Temple and Schur bounds for Mn₅ as a cubane with a dangling site

Sites 1, 4 are Mn³⁺ (s = 2); sites 2, 3, 5 are Mn⁴⁺ (s = 3/2). H = Σ J Sᵢ·Sⱼ over 7 bonds (model values, cm⁻¹):
J = 40 on 1–2, 1–3
J = 34 on 2–3
J = 20 on 2–4, 4–5
J = 18 on 3–4
J = 8 on 1–4
Bound E(S), the lowest energy of total spin S, and find the ground state's spin.

Bounds are rounded outwards (lower ones down, upper ones up), and the squared elements w and the terms of Schur's sum are rounded up. Errors and differences come from the printed numbers.

With S(…) summing spins, H is H₀ = 34 S₂·S₃ + 40 S₁·S(2,3) + 18 S(1,2,3,5)·S₄ plus V = −10 S₁·S₄ + 2 S₂·S₄ + 2 S₄·S₅. If S(2,3), S(1,2,3) and S(1,2,3,5) have spins a, b and c, H₀ has Kambe's levels ε = −3 a(a+1) + 20 b(b+1) − 9 c(c+1) + 9 S(S+1) − 301.5. Piece by piece,
  2 S₄·S(2,5) ≥ −2×2×(3 + 1) = −16
  −10 S₁·S₄ ≥ −10×2×2 = −40
So V ≥ −16 − 40 = −56.

By Weyl, a sector's nth level is at least its nth ε − 56; ρ is this bound for n = 2. Its first Kambe state has ⟨H⟩ = η ≥ E, where each bond of V adds J × projection factors × the dot product of the groups it joins. V's squared elements w to other states follow from 6j symbols, and only nonzero ones are listed. Temple gives E ≥ η − Σw/(ρ − η) if η < ρ. The Schur complement gives E ≥ L if L < ρ and Σ w/(ε − 56 − L) ≤ η − L.

S = 1/2, 23 multiplets: (a, b, c) = (3, 1, 5/2) at ε = −369.5, (2, 1, 5/2) at −351.5, (2, 0, 3/2) at −346.5, (1, 1, 5/2) at −339.5, …
  η = −369.5 − 10×(−2/5)×(−7) + 2×(2/5)×(−7) + 2×(3/5)×(−7) = −411.5, and ρ = −407.5.
  To (2, 1, 5/2) at −351.5: w = 2²×343/250 = 5.488
  To (2, 0, 3/2) at −346.5: w = 2²×21/100 = 0.84
  To (3, 1, 3/2) at −324.5: w = (−10 − 2 + 2)²×9/25 = 36
  To (2, 1, 3/2) at −306.5: w = 2²×63/1000 = 0.252
  To (3, 2, 5/2) at −289.5: w = (−2×10 − 2)²×126/125 < 487.88
  To (2, 2, 5/2) at −271.5: w = 2²×63/1250 = 0.2016
  To (3, 2, 3/2) at −244.5: w = (−2×10 − 2)²×3/250 = 5.808
  To (2, 2, 3/2) at −226.5: w = 2²×3/5000 = 0.0024
  Temple: E ≥ −411.5 − 536.472/4 ≥ −545.62, worse than Weyl's −425.5.
  Schur: L = −419.57 works, as 5.488/12.07 + 0.84/17.07 + 36/39.07 + 0.252/57.07 + 487.88/74.07 + 0.2016/92.07 + 5.808/119.07 + 0.0024/137.07 ≤ 0.4547 + 0.0493 + 0.9215 + 0.0045 + 6.5868 + 0.0022 + 0.0488 + 0.0001 = 8.0679 ≤ 8.07.

S = 3/2, 40 multiplets: (a, b, c) = (3, 1, 5/2) at ε = −342.5, (3, 2, 7/2) at −325.5, (2, 1, 5/2) at −324.5, (2, 0, 3/2) at −319.5, …
  η = −342.5 − 10×(−2/5)×(−11/2) + 2×(2/5)×(−11/2) + 2×(3/5)×(−11/2) = −375.5, and ρ = −381.5.
  To (3, 2, 7/2) at −325.5: w = (−2×10 − 2)²×24/35 < 331.9
  To (2, 1, 5/2) at −324.5: w = 2²×847/1000 = 3.388
  To (2, 0, 3/2) at −319.5: w = 2²×147/200 = 2.94
  To (2, 2, 7/2) at −307.5: w = 2²×6/175 < 0.1372
  To (3, 1, 3/2) at −297.5: w = (−10 − 2 + 2)²×63/50 = 126
  To (2, 1, 3/2) at −279.5: w = 2²×441/2000 = 0.882
  To (3, 2, 5/2) at −262.5: w = (−2×10 − 2)²×1089/1750 < 301.2
  To (2, 2, 5/2) at −244.5: w = 2²×1089/35000 < 0.1245
  To (3, 2, 3/2) at −217.5: w = (−2×10 − 2)²×21/500 = 20.328
  To (2, 2, 3/2) at −199.5: w = 2²×21/10000 = 0.0084
  Temple fails, as η ≥ ρ.
  Schur: L = −400.16 works, as 331.9/18.66 + 3.388/19.66 + 2.94/24.66 + 0.1372/36.66 + 126/46.66 + 0.882/64.66 + 301.2/81.66 + 0.1245/99.66 + 20.328/126.66 + 0.0084/144.66 ≤ 17.787 + 0.173 + 0.12 + 0.004 + 2.701 + 0.014 + 3.689 + 0.002 + 0.161 + 0.001 = 24.652 ≤ 24.66. Weyl's −398.5 is better.

Diagonalization certifies −416.1191 ≤ E(1/2) ≤ −416.1190. Errors from that upper end, relative to η − E ≈ −411.5 + 416.119 = 4.619, with Schur and Ritz keeping the lowest Kambe states exactly:
  Weyl: ≥ −425.5 (203%)
  Temple: ≥ −545.62 (2804%)
  1 state: ≥ −419.57 (75%), ≤ −411.5 (100%)
  2 states: ≥ −419.19 (66%), ≤ −411.58 (98.3%)
  3 states: ≥ −419.18 (66%), ≤ −411.58 (98.3%)
  5 states: ≥ −418.48 (51%), ≤ −412.12 (87%)
  9 states: ≥ −416.190 (1.5%), ≤ −415.97 (3.2%)
  16 states: ≥ −416.1197 (0.015%), ≤ −416.1170 (0.043%)
Second-order perturbation theory, −411.5 − 5.488/18 − 0.84/23 − 36/45 − 0.252/63 − 487.88/80 − 0.2016/98 − 5.808/125 − 0.0024/143 ≈ −418.79, is too low by 58% of η − E.

For other spins Weyl gives E(5/2) ≥ −353.5 from (3, 1, 5/2), E(7/2) ≥ −290.5 from (3, 1, 5/2), E(9/2) ≥ −209.5 from (3, 1, 5/2), and no less for the rest. So S = 1/2 is lowest, by between −398.5 + 416.119 = 17.619 and −375.5 + 416.1191 = 40.6191 cm⁻¹.